How low can the lattice energy of rigid-ion NaMgN be, over all crystal structures?

Ions are modelled as classical hard spheres with central point charges: Na⁺ of radius 1 Å, Mg²⁺ of radius 0.7 Å and N³⁻ of radius 1.45 Å. Two ions that don't overlap have the energy Z_i Z_j/r, with r in Å, so the unit is e²/(4πε₀ Å), about 14.4 eV. The radii only define a model, which needn't reproduce a real compound. Bound E₀, the infimum of the Ewald energy per formula unit over all periodic arrangements with the composition NaMgN, at any density and with any cell.

Bounds are rounded outwards (lower ones down, upper ones up), and the separate crystals' energies up. Gaps come from the printed bounds, as does the final percentage saved, which is rounded up.

Onsager spreads each charge over its ion's surface. By Newton's theorem no pair energy changes, and the total with the self-energies Z²/(2R) is a nonnegative field energy. So E₀ ≥ −(1/1 + 4/0.7 + 9/1.45)/2 ≈ −(1 + 5.7143 + 6.2069)/2 ≥ −6.47. Shells of like sign may overlap, since that only lowers their repulsion. So the cations' shells can grow by δ if the anions' shrink by δ. The best δ solves 1/(1 + δ)² + 4/(0.7 + δ)² = 9/(1.45 − δ)², and δ = 0.19 gives E₀ ≥ −(1/1.19 + 4/0.89 + 9/1.26)/2 ≈ −(0.8403 + 4.4944 + 7.1429)/2 ≥ −6.24.

The contact distances are Na–Na 2, Na–Mg 1.7, Na–N 2.45, Mg–Mg 1.4, Mg–N 2.15, N–N 2.9, and the radius ratios are 0.69 and 0.48. Each structure type (or its antitype) below has its free parameters tuned within a range and is shrunk until ions touch. Only the nearest shells are listed.
type | N around Na | N around Mg | touching, to 0.5% | volume (Å³) | E, at most
PbFCl (c/a = 1.4) | 1 at 2.45, 4 at 2.91 | 4 at 2.15, 8 at 4.41 | Na–N, Mg–N | 39.9 | −5.136
half-Heusler | 4 at 2.45, 12 at 4.69 | 4 at 2.45, 12 at 4.69 | Na–N | 45.3 | −4.781
The first is P4/nmm (origin choice 1) with a = 3.848 and c/a = 1.4, N at (0, 1/2, 0.178), Mg at (0, 0, 0), Na at (0, 1/2, 0.633). Separate crystals, (1/3) Na₃N (BiF₃ type, −3.909 each) + (1/3) Mg₃N₂ (corundum type, −11.640 each), give −5.183, which is lower.
The PbFCl type lies 1.104 above the better smearing bound. No shells overlap in it, so all of that is field energy.

More generally, replace each pair energy by a smooth h_ij(r) that is no larger beyond contact. If the matrix of Fourier transforms ĥ_ij(k) is positive semidefinite, the sum of h over all pairs and self-pairs is a sum of squares over k, so E₀ ≥ −[h_NaNa(0) + h_MgMg(0) + h_NN(0)]/2. A semidefinite program takes h_ij as a Gaussian-smoothed pair energy plus a polynomial in r² times a Gaussian, and interval arithmetic verifies it. Its dual is the relaxed optimum, a set of neighbour shells (uncertified, and counted only above 0.02 neighbours) that no crystal need have. Gaps are relative to the best lattice energy found.
method | N touching Na | N touching Mg | h_NaNa(0), h_MgMg(0), h_NN(0) | lower bound | gap | seconds (per Gaussian width)
ionic radii | – | – | 1.000, 5.714, 6.207 | −6.47 | 25% | –
shifted radii | – | – | 0.840, 4.494, 7.143 | −6.24 | 20% | –
degree 3 | 2.73 | 7.76 | 0.751, 3.835, 6.817 | −5.702 | 10% | 0.4
degree 7 | 2.68 | 7.24 | 0.737, 3.930, 6.523 | −5.595 | 7.9% | 0.8
degree 15 | 2.63 | 7.07 | 0.736, 3.918, 6.511 | −5.583 | 7.7% | 1.3
degree 23 | 2.63 | 7.07 | 0.735, 3.918, 6.511 | −5.582 | 7.7% | 2.7
So −5.582 ≤ E₀ ≤ −5.183.

nearest shells | relaxed optimum | PbFCl type
Na around Na | 1.6 at 5.34, 3.78 at 6.31 | 4 at 3.08, 4 at 3.85
Mg around Na | 3.41 at 2.76, 6.57 at 4.11 | 4 at 2.76, 4 at 3.92
N around Na | 2.63 at 2.45, 6.72 at 4.47 | 1 at 2.45, 4 at 2.91
Mg around Mg | 7.94 at 2.37, 16.2 at 3.73 | 4 at 2.72, 4 at 3.85
N around Mg | 7.07 at 2.15, 18.5 at 4.07 | 4 at 2.15, 8 at 4.41
N around N | 11.9 at 3.19, 7.19 at 4.50 | 4 at 3.33, 4 at 3.85
Without the hard cores between like charges, the gap grows by less than a hundredth of itself.

So forming NaMgN from the separate crystals above can save at most 7.7% of their lattice energy.